One electron in HeH₄⁵⁺, with neighbouring nuclei 0.5 bohr apart

Nuclei of charges 1, 1, 2, 1 and 1 are fixed in that order on a line, 0.5 bohr apart. In atomic units and in the continuum, an electron has h = −∇²/2 − Σ Zₖ/rₖ. Bound its lowest level E.

Final and intermediate bounds are rounded outwards (lower ones down, upper ones up), with their coefficients and those of P rounded in the safe direction. Gaps come from the printed bounds.

1. The united atom. With kinetic shares 1/6, 1/6, 1/3, 1/6, 1/6, h is an average of atoms of charge 6, so E ≥ −6²/2 = −18.

2. One function on each nucleus. With K = (κ² − ∇²)/2, each 1/rₖ is K/κ on e^(−κrₖ) and at most K/(2κ) on its K-orthogonal complement (Coulomb Sturmians). In K's inner product their normalized overlap is S = (1 + κd)e^(−κd) at distance d. So h's nth level is at least −κ²/2 if Σ Zₖ + λₙ ≤ 2κ, where λₙ is the nth largest eigenvalue of SₖₗZₗ.
At κ = 4.25, S is at most 0.3733 (d = 0.5), 0.0749 (d = 1), 0.0126 (d = 1.5) and 0.0020 (d = 2), and λ₁ is at most the largest row sum with the weights 0.26, 0.6, 1, 0.6, 0.26:
nuclei 1 and 5: 1 + (0.6·0.3733 + 2·0.0749 + 0.6·0.0126 + 0.26·0.0020)/0.26 ≤ 2.469
nuclei 2 and 4: 1 + (2.26·0.3733 + 0.6·0.0749 + 0.26·0.0126)/0.6 ≤ 2.487
nucleus 3: 2 + 1.2·0.3733 + 0.52·0.0749 ≤ 2.487
As 6 + 2.487 ≤ 2·4.25, E ≥ −4.25²/2 = −289/32 ≥ −9.032.

3. Sharing between pairs of nuclei. Take a charge 1 from each end of 1–3, 3–5 and a charge 1 from each end of 2–4, and share the kinetic energy in proportion to charge. That makes h an average of diatomics h′ with charges 3 and 3. Let R be a diatomic's length, and r₁ and r₂ the distances to its ends. Put ξ = (r₁ + r₂)/R, η = (r₂ − r₁)/R, x = η² and ψ = (ξ + c)^σ·e^(−pξ)P(x), with σ = 6R/(2p) − 1. Then h′ψ/ψ + 2p²/R² = (GP/P − f)/(2r₁r₂), where y = 1/(ξ + c),
f = σ[2pc + σ + 1 − 2(p(c² − 1) + cσ)y + (σ − 1)(c² − 1)y²] and GP = (1 − x)(p²P − 2P′ − 4xP″) + 4xP′.
By Barta's inequality, P > 0 and GP ≥ P·max f prove that h′ is at least −2p²/R². P comes from the power series, and a polynomial is nonnegative on [0, 1] if its coefficients' running sums are.
R = 1, p = 2.04: σ = 6/4.08 − 1 ≈ 0.47059, and c = 0.9 gives f ≤ 2.421 − 0.033y + 0.048y² ≤ 2.421 for 0 < y ≤ 1/1.9. P = 1 + 0.87x + 0.21x² has GP − 2.421P = 0.0006 + 0.052722x + 0.944934x² − 0.873936x³, with running sums 0.0006, 0.053322, 0.998256, 0.12432. So h′ ≥ −2·2.04²/1² ≥ −8.324.
R = 1, p = 2.04: σ = 6/4.08 − 1 ≈ 0.47059, and c = 0.9 gives f ≤ 2.421 − 0.033y + 0.048y² ≤ 2.421 for 0 < y ≤ 1/1.9. P = 1 + 0.87x + 0.21x² has GP − 2.421P = 0.0006 + 0.052722x + 0.944934x² − 0.873936x³, with running sums 0.0006, 0.053322, 0.998256, 0.12432. So h′ ≥ −2·2.04²/1² ≥ −8.324.
Hence E ≥ −(2/3)·8.324 − (1/3)·8.324 = −8.324.

4. A trial state. Put (2 + s)e^(−s) at nucleus 3, with s = 3.5r. Its kinetic energy is (7/26)·3.5², and its potential is 3.5·v(s), with v = 1/s − (1/s + 33/26 + 7s/13 + s²/13)e^(−2s).
Charge 2 at the centre: v = 19/26.
Charge 2 at distance 0.5: s = 1.75 and v ≥ 0.48027.
Charge 2 at distance 1: s = 3.5 and v ≥ 0.28171.
So E ≤ (7/26)·3.5² − 3.5·(2·(19/26) + 2·0.48027 + 2·0.28171) ≤ −7.151.

Result: −8.324 ≤ E ≤ −7.151. Relative to the trial state's total binding, 7.151, the gaps are 152% (united atom), 26.3% (Sturmians) and 16.4% (pairs of nuclei). A Gaussian basis gives −7.320 (uncertified), 1.004 above the lower bound and 0.169 below the upper. The nuclei repel by 6/0.5 + 5 + 2/1.5 + 1/2 ≥ 18.833, so the total is at least 10.509, above the −2 of separated nuclei.

Second case. Nuclei of charges 1, 1, 2, 1 and 1 are fixed in that order on a line, 0.8 bohr apart.

1. The united atom. As in the last case.

2. One function on each nucleus.
At κ = 4.06, S is at most 0.1651 (d = 0.8), 0.0114 (d = 1.6), 0.0007 (d = 2.4) and 0.0001 (d = 3.2), and λ₁ is at most the largest row sum with the weights 0.067, 0.31, 1, 0.31, 0.067:
nuclei 1 and 5: 1 + (0.31·0.1651 + 2·0.0114 + 0.31·0.0007 + 0.067·0.0001)/0.067 ≤ 2.108
nuclei 2 and 4: 1 + (2.067·0.1651 + 0.31·0.0114 + 0.067·0.0007)/0.31 ≤ 2.113
nucleus 3: 2 + 0.62·0.1651 + 0.134·0.0114 ≤ 2.104
As 6 + 2.113 ≤ 2·4.06, E ≥ −4.06²/2 ≥ −8.242.

3. Sharing between pairs of nuclei. Take a charge 1 from each end of 1–3, 3–5 and a charge 1 from each end of 2–4, and share the kinetic energy in proportion to charge. That makes h an average of diatomics h′ with charges 3 and 3.
R = 1.6, p = 2.93: σ = 9.6/5.86 − 1 ≈ 0.63823, and c = 0.9 gives f ≤ 4.412 − 0.022y + 0.044y² ≤ 4.413 for 0 < y ≤ 1/1.9. P = 1 + 2.08x + 1.04x² + 0.24x³ has GP − 4.413P = 0.0119 + 0.092652x + 0.082184x² + 2.15296x³ − 2.060376x⁴, with running sums 0.0119, 0.104552, 0.186736, 2.339696, 0.27932. So h′ ≥ −2·2.93²/1.6² ≥ −6.707.
R = 1.6, p = 2.93: σ = 9.6/5.86 − 1 ≈ 0.63823, and c = 0.9 gives f ≤ 4.412 − 0.022y + 0.044y² ≤ 4.413 for 0 < y ≤ 1/1.9. P = 1 + 2.08x + 1.04x² + 0.24x³ has GP − 4.413P = 0.0119 + 0.092652x + 0.082184x² + 2.15296x³ − 2.060376x⁴, with running sums 0.0119, 0.104552, 0.186736, 2.339696, 0.27932. So h′ ≥ −2·2.93²/1.6² ≥ −6.707.
Hence E ≥ −(2/3)·6.707 − (1/3)·6.707 = −6.707.

4. A trial state. Put (2 + s)e^(−s) at nucleus 3, with s = 3r. Its kinetic energy is (7/26)·3², and its potential is 3·v(s), with v = 1/s − (1/s + 33/26 + 7s/13 + s²/13)e^(−2s).
Charge 2 at the centre: v = 19/26.
Charge 2 at distance 0.8: s = 2.4 and v ≥ 0.38851.
Charge 2 at distance 1.6: s = 4.8 and v ≥ 0.20793.
So E ≤ (7/26)·3² − 3·(2·(19/26) + 2·0.38851 + 2·0.20793) ≤ −5.540.

Result: −6.707 ≤ E ≤ −5.540. Relative to the trial state's total binding, 5.540, the gaps are 225% (united atom), 48.8% (Sturmians) and 21.1% (pairs of nuclei). A Gaussian basis gives −5.650 (uncertified). The nuclei repel by 6/0.8 + 5/1.6 + 2/2.4 + 1/3.2 ≥ 11.770, so the total is at least 5.063, above the −2 of separated nuclei.

Third case. Nuclei of charges 1, 1, 2, 1 and 1 are fixed in that order on a line, 2 bohr apart.

1. The united atom. As in the last case.

2. One function on each nucleus.
At κ = 4.01, S is at most 0.0030 (d = 2), 0.0001 (d = 4), 0.0001 (d = 6) and 0.0001 (d = 8), and λ₁ is at most the largest row sum with the weights 0.01, 0.01, 1, 0.01, 0.01:
nuclei 1 and 5: 1 + (0.01·0.0030 + 2·0.0001 + 0.01·0.0001 + 0.01·0.0001)/0.01 ≤ 1.024
nuclei 2 and 4: 1 + (2.01·0.0030 + 0.01·0.0001 + 0.01·0.0001)/0.01 ≤ 1.604
nucleus 3: 2 + 0.02·0.0030 + 0.02·0.0001 ≤ 2.001
As 6 + 2.001 ≤ 2·4.01, E ≥ −4.01²/2 ≥ −8.041.

3. A ball around each nucleus. For any vector field F, −∇² ≥ div F − F². Take F outward, of size Z(1 − x²) with x = r/a, in disjoint balls of radius a, and zero outside. In a ball that leaves the potential −W, with W ≤ Z²(1 − x²)²/2 + 2Zx/a + Σ Zₖ/(dₖ − ax), summed over the other nuclei at distances dₖ. That sum is convex, so it lies below its chord. The resulting quartic is convex for x ≥ 0.6, and below that x² − x⁴/2 ≥ 0.82x². Outside the balls the attraction is harmonic, so it peaks on a surface, where it's below W. Hence E ≥ −max W.
Nuclei 1 and 5, a = 0.9: the chord runs from 1/2 + 2/4 + 1/6 + 1/8 ≤ 1.292 to 1/1.1 + 2/3.1 + 1/5.1 + 1/7.1 ≤ 1.892, so
W ≤ 1.792 + 2.823x − x² + x⁴/2 ≤ max(1.792 + 0.6·2.823 − 0.36·0.82, 4.115) = 4.115.
Nuclei 2 and 4, a = 0.9: the chord runs from 3/2 + 1/4 + 1/6 ≤ 1.917 to 3/1.1 + 1/3.1 + 1/5.1 ≤ 3.246, so
W ≤ 2.417 + 3.552x − x² + x⁴/2 ≤ max(2.417 + 0.6·3.552 − 0.36·0.82, 5.469) = 5.469.
Nucleus 3, a = 1.1: the chord runs from 2/2 + 2/4 = 1.5 to 2/0.9 + 2/2.9 ≤ 2.912, so
W ≤ 3.5 + 5.049x − 4x² + 2x⁴ ≤ max(3.5 + 0.6·5.049 − 0.36·3.28, 6.549) = 6.549.
So E ≥ −6.549.

4. A trial state. Put e^(−s) at nucleus 3, with s = 2r. Its kinetic energy is (1/2)·2², and its potential is 2·v(s), with v = 1/s − (1/s + 1)e^(−2s).
Charge 2 at the centre: v = 1.
Charge 2 at distance 2: s = 4 and v ≥ 0.24958.
Charge 2 at distance 4: s = 8 and v ≥ 0.12499.
So E ≤ (1/2)·2² − 2·(2 + 2·0.24958 + 2·0.12499) ≤ −3.498.

Result: −6.549 ≤ E ≤ −3.498. Relative to the trial state's total binding, 3.498, the gaps are 415% (united atom), 130% (Sturmians) and 87.2% (balls). The nuclei repel by 6/2 + 5/4 + 2/6 + 1/8 ≥ 4.708, so the total is at least −1.841, above the −2 of separated nuclei.